Proving Temple's hypothesis for ¹Σ⁺, ³Σ⁺ and ³Π in BHe₂⁷⁺ (line with spacings R and 3R/2, R = 0.8 bohr)

Two electrons move in the continuum around fixed nuclei: He(1), B and He(2) lie on a line in that order, with spacings R and 3R/2, where R = 0.8. In atomic units Ĥ = h₁ + h₂ + 1/r₁₂, with h = −∇²/2 − 2/r_He(1) − 5/r_B − 2/r_He(2). Energies omit the nuclear repulsion, 10/0.8 + 10/1.2 + 4/2 ≈ 22.833. The point group is C∞v, of whose rotations about the z axis only multiples of 45° are used to sort the states. In each of the sectors ¹Σ⁺ (totally symmetric), ³Σ⁺ and ³Π (transforming like x), the levels are E₀ ≤ E₁ ≤ …, with each multiplet counted once. How much repulsion must a bound on E₁ keep for Temple's inequality to bound E₀?

Bounds are rounded outwards (lower ones and ρ down, upper ones up). Gaps and widths come from the printed numbers, and the gaps are rounded up.

For a normalized ψ of K symmetrized correlated Gaussians, λ = ⟨Ĥ⟩ is an upper bound and r = (Ĥ − λ)ψ is the residual. If λ < ρ ≤ E₁, then (Ĥ − E₀)(Ĥ − ρ) ≥ 0, which gives Temple's E₀ ≥ λ − ‖r‖²/(ρ − λ). Even with half its kinetic energy, h is certified to stay above −32. So with T the electrons' kinetic energy and any s > 0, Ĥ + c ≥ (T + s)/2 for c = 64 + s/2. Dividing the product by Ĥ + c discounts the residual's short wavelengths, and gives the weighted bound E₀ ≥ λ − μ(ρ + c)/(ρ − λ) for a certified μ ≥ 2⟨r|(T + s)⁻¹|r⟩. Both norms are rounded up far enough to cover the rounding of λ.

The states of h below −1.99 are counted by the eigenvalues above 1 of its Birman–Schwinger kernel. Expanding that in 1950 Sturmians, with a bound on the rest, shows that eigenvalue number 31 is at most 0.966, so there are only 30: 10×σ + 6×π + 3×δ + φ. Gaussian orbitals |i⟩ approximate those, and 6×σ + 3×π + δ more, marked °, allow for correlation. Bounds on their residuals prove h ≥ Σ eᵢ|i⟩⟨i| − 1.99(1 − P), where P projects on all 44. These are the main ones used below, with their radius about the centre of charge, their mean inverse distance from each kind of centre (which shows where they sit) and their e:

orbital | √⟨r²⟩ | ⟨1/r_He(1)⟩ | ⟨1/r_B⟩ | ⟨1/r_He(2)⟩ | e
1σ | 0.363 | 1.28 | 4.99 | 0.83 | −16.692
2σ | 0.939 | 2.27 | 1.47 | 0.78 | −8.285
3σ | 1.10 | 0.89 | 1.30 | 1.77 | −7.227
1π | 0.921 | 1.01 | 1.45 | 0.74 | −6.485
4σ | 1.3 | 0.82 | 1.08 | 1.20 | −4.991
2π | 1.4 | 0.80 | 0.83 | 0.81 | −4.160
5σ | 1.6 | 0.92 | 0.95 | 0.75 | −3.979
6σ | 2.0 | 0.78 | 0.80 | 0.55 | −3.539
3π | 1.9 | 0.63 | 0.78 | 0.53 | −3.431
5π | 2.7 | 0.47 | 0.49 | 0.47 | −2.364
9σ | 2.9 | 0.49 | 0.52 | 0.44 | −2.279
10σ | 3.4 | 0.46 | 0.48 | 0.34 | −2.094
7π° | 1.6 | 1.30 | 1.00 | 0.75 | −0.865
13σ° | 1.8 | 0.74 | 0.96 | 1.87 | −0.720
8π° | 1.6 | 0.92 | 1.30 | 0.82 | −0.636
14σ° | 1.6 | 1.48 | 2.37 | 0.65 | −0.111

Without repulsion a configuration has its bare energy, the sum of its e. A state with an electron outside P is only known to lie above −16.692 − 1.99 = −18.682, a ceiling on every bound from these orbitals. Bazley's projection restores part of the repulsion: by Cauchy–Schwarz, 1/r₁₂ is at least the operator that is (Q r₁₂ Q)⁻¹ on a set Q of configurations and 0 elsewhere, so that replacement lowers every level. A bound is set either by an eigenvalue of the matrix inside Q or by something left outside. Q starts from the lowest two configurations. Each later step adds the lowest one outside if that holds the bound down, and otherwise the one that gains most at that step. The first few give a certificate: with their bare energies D on a diagonal and a rounded matrix M ≥ Q r₁₂ Q, completing squares in D + M⁻¹ − x leaves as many negative ones as there are eigenvalues below x. That is done with the exact M⁻¹ and shown rounded, without terms under 0.0005, and rounding M and x can leave it a little below the table's row for the same configurations. The conclusions use each table's last row, and not these short certificates. Each table also shows how far below λ the two bounds on E₀ fall with that ρ, rounded up.

¹Σ⁺ has 16·17/2 (σ⊗σ) + 9·10/2 (π⊗π) + 4·5/2 (δ⊗δ) + 1·2/2 (φ⊗φ) = 192 configurations. With K = 256 (42 s), λ = −30.4197566, ‖r‖² = 2.42, s = 20, c = 74 and μ = 1.77×10⁻⁶.

added to Q | its bare energy | ρ set by | ρ | ρ − λ | Temple gap | weighted gap
nothing |  | 1σ 2σ | −24.977 | 5.4427566 | 0.445 | 0.0000160
(1σ)² | −16.692 − 16.692 = −33.384 | 1σ 2σ | −24.977 | 5.4427566 | 0.445 | 0.0000160
1σ 2σ | −16.692 − 8.285 = −24.977 | 1σ 3σ | −23.919 | 6.5007566 | 0.373 | 0.0000137
1σ 3σ | −16.692 − 7.227 = −23.919 | Q's matrix | −23.790 | 6.6297566 | 0.366 | 0.0000135
1σ 5σ | −16.692 − 3.979 = −20.671 | Q's matrix | −23.748 | 6.6717566 | 0.363 | 0.0000134
1σ 14σ° | −16.692 − 0.111 = −16.803 | Q's matrix | −23.726 | 6.6937566 | 0.362 | 0.0000133
1σ 9σ | −16.692 − 2.279 = −18.971 | Q's matrix | −23.710 | 6.7097566 | 0.361 | 0.0000133
all 192 |  | Q's matrix | −23.599 | 6.8207566 | 0.355 | 0.0000131

Dropping the repulsion already gives ρ > λ. For the first three, with x = −23.791:

rows of M | rows of M⁻¹, to four decimals | diagonal of D + M⁻¹ − x
0.440  −0.055  −0.119 | 2.3626  0.1638  0.2564 | −7.2304
−0.055  0.851  −0.037 | 0.1638  1.1881  0.0567 | 0.0021
−0.119  −0.037  1.120 | 0.2564  0.0567  0.9220 | 0.7940

The quadratic form is about −7.230(v₁ − 0.023v₂ − 0.035v₃)² + 0.803(v₃ + 0.078v₂)² + 0.0010v₂². Outside Q nothing is below 1σ 4σ at −21.683, so E₁ ≥ −23.791, against the table's −23.790.

³Σ⁺ has 16·15/2 (σ⊗σ) + 9·8/2 (π⊗π) + 4·3/2 (δ⊗δ) = 162 configurations. With K = 256 (42 s), λ = −23.74638, ‖r‖² = 2.61, s = 20, c = 74 and μ = 2.14×10⁻⁵.

added to Q | its bare energy | ρ set by | ρ | ρ − λ | Temple gap | weighted gap
nothing |  | 1σ 3σ | −23.919 | −0.17262 | no bound | no bound
1σ 2σ | −16.692 − 8.285 = −24.977 | Q's matrix | −23.897 | −0.15062 | no bound | no bound
1σ 3σ | −16.692 − 7.227 = −23.919 | Q's matrix | −23.038 | 0.70838 | 3.69 | 0.00154
1σ 6σ | −16.692 − 3.539 = −20.231 | Q's matrix | −23.017 | 0.72938 | 3.58 | 0.00150
1σ 5σ | −16.692 − 3.979 = −20.671 | Q's matrix | −23.011 | 0.73538 | 3.55 | 0.00149
1σ 13σ° | −16.692 − 0.720 = −17.412 | Q's matrix | −23.006 | 0.74038 | 3.53 | 0.00148
1σ 10σ | −16.692 − 2.094 = −18.786 | Q's matrix | −22.999 | 0.74738 | 3.50 | 0.00147
all 162 |  | Q's matrix | −22.947 | 0.79938 | 3.27 | 0.00137

In this order it takes two configurations to lift ρ above λ. For the first three, with x = −23.018:

rows of M | rows of M⁻¹, to four decimals | diagonal of D + M⁻¹ − x
0.926  −0.039  −0.089 | 1.0874  0.0489  0.0567 | −0.8716
−0.039  1.139  −0.234 | 0.0489  0.9029  0.1131 | 0.0019
−0.089  −0.234  1.907 | 0.0567  0.1131  0.5409 | 3.3279

The quadratic form is about 3.328(v₃ + 0.017v₁ + 0.034v₂)² − 0.873(v₁ − 0.054v₂)² + 0.0006v₂². Outside Q nothing is below 1σ 4σ at −21.683, so E₁ ≥ −23.018, against the table's −23.017.

³Π has 16·9 (σ⊗π) + 9·4 (π⊗δ) + 4·1 (δ⊗φ) = 184 configurations. With K = 256 (58 s), λ = −21.94960, ‖r‖² = 3.54, s = 20, c = 74 and μ = 3.80×10⁻⁵. This ψ also reaches ³Φ, which Bazley's bound puts above −18.682.

added to Q | its bare energy | ρ set by | ρ | ρ − λ | Temple gap | weighted gap
nothing |  | 1σ 2π | −20.852 | 1.09760 | 3.23 | 0.00185
1σ 1π | −16.692 − 6.485 = −23.177 | 1σ 2π | −20.852 | 1.09760 | 3.23 | 0.00185
1σ 2π | −16.692 − 4.160 = −20.852 | Q's matrix | −20.140 | 1.80960 | 1.96 | 0.00114
1σ 5π | −16.692 − 2.364 = −19.056 | 1σ 3π | −20.123 | 1.82660 | 1.94 | 0.00113
1σ 3π | −16.692 − 3.431 = −20.123 | Q's matrix | −20.119 | 1.83060 | 1.94 | 0.00112
1σ 8π° | −16.692 − 0.636 = −17.328 | Q's matrix | −20.095 | 1.85460 | 1.91 | 0.00111
1σ 7π° | −16.692 − 0.865 = −17.557 | Q's matrix | −20.093 | 1.85660 | 1.91 | 0.00111
all 184 |  | Q's matrix | −20.076 | 1.87360 | 1.89 | 0.00110

Dropping the repulsion already gives ρ > λ. For the first three, with x = −20.12:

rows of M | rows of M⁻¹, to four decimals | diagonal of D + M⁻¹ − x
0.934  −0.037  −0.018 | 1.0721  0.0315  0.0121 | −1.9849
−0.037  1.408  −0.383 | 0.0315  0.7410  0.1100 | 0.0090
−0.018  −0.383  2.585 | 0.0121  0.1100  0.4032 | 1.4672

The quadratic form is about −1.985(v₁ − 0.016v₂ − 0.006v₃)² + 1.467(v₃ + 0.075v₂)² + 0.0012v₂². Outside Q nothing is below 1σ 3π at −20.123, so E₁ ≥ −20.123.

Below, E₀ is enclosed by λ and the smallest gap. Separate Ritz calculations bound E₁ from above. The width of E₀'s enclosure is given relative to the ionization energy (the ion's ground energy, from a separate trial function, less this level's upper bound: −16.688 + 30.419 = 13.731 for ¹Σ⁺, −16.688 + 23.746 = 7.058 for ³Σ⁺, −16.688 + 21.949 = 5.261 for ³Π).

sector | leading configurations of E₀ → E₁ (uncertified) | E₀ | width | E₁ | E₁ − E₀
¹Σ⁺ | (1σ)² (98%) → 1σ 2σ (95%) | [−30.4197697, −30.4197566] | 0.000095% | [−23.599, −23.542] | [6.820, 6.878]
³Σ⁺ | 1σ 2σ (99%) → 1σ 3σ (99%) | [−23.74775, −23.74638] | 0.019% | [−22.947, −22.931] | [0.799, 0.817]
³Π | 1σ 1π (98%) → 1σ 2π (98%) | [−21.95070, −21.94960] | 0.021% | [−20.076, −20.056] | [1.873, 1.895]

The second Ritz value of ψ's Gaussians, −23.526 in ¹Σ⁺ and −20.048 in ³Π, is above E₁ and would be a false ρ. The lowest triplet is ³Σ⁺, as the same methods give ³Π ≥ −21.95070, ³Δ ≥ −19.621 and at least −18.682 in every other sector.